Sturmian bounds for H₁₉¹⁸⁺ as a centred octahedron with a larger concentric cuboctahedron

Nucleus 1 (charge 1) is at the origin; nuclei 2–7 (charge 1) are 0.8 from the origin along ±x, ±y and ±z; nuclei 8–19 (charge 1) are 1.2 from the origin along the permutations of (±1,±1,0). They are held fixed. An electron in ℝ³, at distances r₁, …, r₁₉ from them, has H = −½Δ − 1/r₁ − … − 1/r₁₉ in atomic units. We enclose its ground energy E.

Certified bounds are rounded outwards (lower ones down, upper ones up), and the ratios Mv/v up for E's lower bound and down for its upper one. Gaps and percentages of −E come from the printed bounds.

The point group Oh makes the sites within {2–7} and {8–19} equivalent. The table gives the distances Rᵢⱼ, the potential of the other charges Zⱼ, and ⟨H⟩ (rounded up) in each nucleus's own 1s orbital. Distances, overlaps and matrices are shown rounded, but used unrounded.
site | to 1 | to 2–7 | to 8–19 | Σ Zⱼ/Rᵢⱼ | 1s energy
1 | – | 0.8 (×6) | 1.2 (×12) | 17.5 | −13.2
2 | 0.8 | 1.13 (×4), 1.6 | 0.850 (×4), 1.44 (×4), 1.85 (×4) | 15.0 | −12.1
8 | 1.2 | 0.850 (×2), 1.44 (×2), 1.85 (×2) | 1.2 (×4), 1.70 (×2), 2.08 (×4), 2.4 | 12.5 | −10.9
Site 1 gives E ≤ −13.2, and merging all 19 units of charge gives E ≥ −180.5.

In the inner product of −½Δ + k²/2, k/rᵢ = Σₙ Pᵢₙ/n, where Pᵢₙ projects on the n² Sturmians of shell n about site i (hydrogen orbitals, all with exponent k). So H ≥ −k²/2 exactly when K = Σ ZᵢPᵢₙ/n is at most k (Birman–Schwinger). Past shell N, replacing 1/n by 1/(N+1) raises K and gives a lower bound on E, while replacing it by 0 gives an upper bound. As Σₙ Pᵢₙ = 1, either leaves a finite matrix.

For N = 1, K ≤ 9.5 + ½Σ ZᵢPᵢ₁, and that sum's nonzero eigenvalues are those of Mᵢⱼ = S(Rᵢⱼ)Zⱼ, with the overlap S(R) = (1+kR)e^(−kR). For a positive v, the top one lies between the least and greatest (Mv)ᵢ/vᵢ (Collatz–Wielandt). At k = 10.1, S(0.8) = 0.0028, S(0.850) = 0.0018 and the rest are under 0.0005. With v = 1 the greatest ratio is 1.018. So K ≤ 9.5 + 1.018/2 ≤ 10.1, and E ≥ −51.005.
For the upper bound, K ≥ Σ ZᵢPᵢ₁. At k = 3, S(0.8) = 0.308, S(0.850) = 0.277, S(1.13) = 0.148, S(1.2) = 0.126, S(1.44) = 0.070, S(1.6) = 0.048, S(1.70) = 0.037, S(1.85) = 0.025, S(2.08) = 0.014 and S(2.4) = 0.0061. Here are M, with its columns summed over equivalent sites, and a v:
M | 1 | 2–7 | 8–19 | v | Mv/v
1 | 1 | 1.851 | 1.508 | 4 | 3.142
2 | 0.308 | 1.638 | 1.491 | 3 | 3.043
8 | 0.126 | 0.746 | 1.641 | 2 | 3.010
So K reaches 3.010 ≥ 3, and E ≤ −4.5.

More shells, with k tuned, give these bounds in interval arithmetic. Only functions invariant under Oh are needed, as the ground state is positive.
N | functions | tail 19/(N+1) | lower | upper | gap/(−E) | time
1 | 3 | 19/2 | −50.1 | −4.5 | 270% | 40 ms
2 | 8 | 19/3 | −25.2 | −8.0 | 102% | 40 ms
3 | 16 | 19/4 | −18.7 | −11.3 | 44% | 30 ms
4 | 27 | 19/5 | −17.3 | −14.1 | 19% | 40 ms
6 | 66 | 19/7 | −16.89 | −16.67 | 1.3% | 40 ms
8 | 130 | 19/9 | −16.875 | −16.851 | 0.14% | 60 ms
12 | 359 | 19/13 | −16.8681 | −16.8610 | 0.042% | 0.2 s
16 | 766 | 19/17 | −16.8667 | −16.8639 | 0.017% | 1.1 s
20 | 1401 | 19/21 | −16.8663 | −16.8648 | 0.0089% | 5.3 s
From N = 12 to 20 the gap falls like N^−3.0. The upper bound passes site 1's −13.2 by N = 4. An uncertified Ritz calculation in 570 Gaussians gives −16.8641, a weaker upper bound.

A cut only misprices the weight beyond it. Here, uncertified, are the N = 20 trial state's weights ⟨Pᵢₙ⟩ in percent, the Gaussians' ⟨1/rᵢ⟩ = −∂E/∂Zᵢ, and the same derivative of the N = 2 lower bound.
site | n=1 | 2 | 3 | 4 | 5 | 6 | n>6 | ⟨1/rᵢ⟩ | at N=2
1 | 29.5 | 42.7 | 22.8 | 4.5 | 0.3 | 0.1 | 0.1 | 1.96 | 3.57
2 | 5.8 | 19.3 | 32.8 | 28.8 | 11.3 | 1.5 | 0.5 | 1.19 | 2.59
8 | 0.8 | 5.3 | 17.2 | 30.3 | 28.5 | 14.0 | 3.9 | 0.829 | 2.26
So ⟨−½Δ⟩ ≈ −16.86 + 1.96 + 6×1.19 + 12×0.829 ≈ 2.2. Cutting only some sites from 16 shells to 2 drops the lower bound from −16.87 to −22.13 for {8–19} (31% of −E), −17.83 for {2–7} (5.7%) and −16.89 for {1} (0.12%).

Taking one nucleus away, with the others fixed, releases its repulsion less the rise in E:
removed | N | new E | repulsion lost | net energy released
1 | 16 | [−15.0883, −15.0857] | 17.5 | [15.7194, 15.7235]
2 | 10 | [−15.774, −15.761] | [15.0477, 15.0478] | [13.942, 13.957]
8 | 8 | [−16.075, −16.052] | [12.5049, 12.5050] | [11.690, 11.716]
Losing nucleus 1 provably releases most among these.